Stability against breakup of charges (+3, −1, −3, +1) of masses (10, 10, 10, 1)

Four point charges move in continuous three-dimensional space, with H = Σ pᵢ²/2mᵢ + Σᵢ<ⱼ qᵢqⱼ/rᵢⱼ and ħ = 1. Particles 1 to 4 have charges +3, −1, −3, +1 and masses 10, 10, 10, 1. E is the bottom of the spectrum, at zero total momentum. Labels such as 12 name groups of particles. Is there a bound state, and by how much?

All bounds are rounded outwards (lower ones down, upper ones up). Percentages come from the printed numbers and, except the first trial function's, are rounded down.

By the HVZ theorem the continuum starts at the lowest breakup into two fragments. A trial energy proves binding only against lower bounds on those. A fragment with no attraction counts as 0, and a pair with attraction −g/r and ν = 1/mᵢ + 1/mⱼ has −g²/(2ν). Triples are bounded below by a verified local energy (Barta) or by their pairs. Upper bounds come from Gaussians or from their own breakups. Rounded outwards:
12: g = 3, ν = 0.2, energy −22.5
13: g = 9, ν = 0.2, energy −202.5
24: g = 1, ν = 1.1, energy [−0.45455, −0.45454]
34: g = 3, ν = 1.1, energy [−4.09091, −4.09090]
123: [−202.83392, −202.50000], not shown to be below its pair 13
124: [−22.52704, −22.50000], not shown to be below its pair 12
134: [−202.90304, −202.50000], not shown to be below its pair 13
234: [−4.09608, −4.09090], not shown to be below its pair 34

The breakups are:
fragments | their charges | energy
13 + 24 | 0, 0 | [−202.95455, −202.95454]
134 + 2 | +1, −1 | [−202.90304, −202.50000]
123 + 4 | −1, +1 | [−202.83392, −202.50000]
12 + 34 | +2, −2 | [−26.59091, −26.59090]
124 + 3 | +3, −3 | [−22.52704, −22.50000]
234 + 1 | −3, +3 | [−4.09608, −4.09090]
14 + 23 | +4, −4 | 0
The lowest is 13 + 24.

A first trial function is exp(−Σ aᵢⱼrᵢⱼ²), with a₁₂ = 0.43, a₁₃ = 570, a₂₄ = 0.21, a₃₄ = 0.029 and the rest zero. Its kinetic energy is (3/2)Σaν ≈ (3/2)(0.43 × 0.2 + 570 × 0.2 + 0.21 × 1.1 + 0.029 × 1.1) ≈ 171.5. Each ⟨1/r⟩ is √(8/(πΩ)), where Ω is the pair's resistance in a network of conductances aᵢⱼ: Ω₁₂ = 2.195, Ω₁₃ = 0.001754, Ω₁₄ = 5.879, Ω₂₃ = 2.197, Ω₂₄ = 4.216, Ω₃₄ = 5.880. The potential energy is −3 × 1.077 − 9 × 38.10 + 3 × 0.6581 + 3 × 1.077 − 0.7772 − 3 × 0.6581 ≈ −343.7. The total, about −172.2, is 15% short of −202.95455.

Sums of such Gaussians, with every aᵢⱼ locally optimized as a random search adds terms, under a growing cap on their widths, give in ball arithmetic the upper bounds U. Margins are relative, and rounded down.
Gaussians | U | margin below −202.95455 | seconds
1 | −172.272 | −15.2% | 0.1
3 | −201.662 | −0.637% | 0.2
8 | −202.883 | −0.0353% | 0.5
20 | −202.95047 | −0.00202% | 1.1
60 | −202.95437 | −8.87×10⁻⁵% | 2.3
200 | −202.95440 | −7.40×10⁻⁵% | 6.5

The best U stays 1.4×10⁻⁴ above the fragments' upper bound, with ⟨r₁₄⟩ = 31 in the last trial state. So no binding is found, though these bounds don't exclude it. A separate splitting of H into triples gives E ≥ −203.50, so the binding energy is at most 0.546.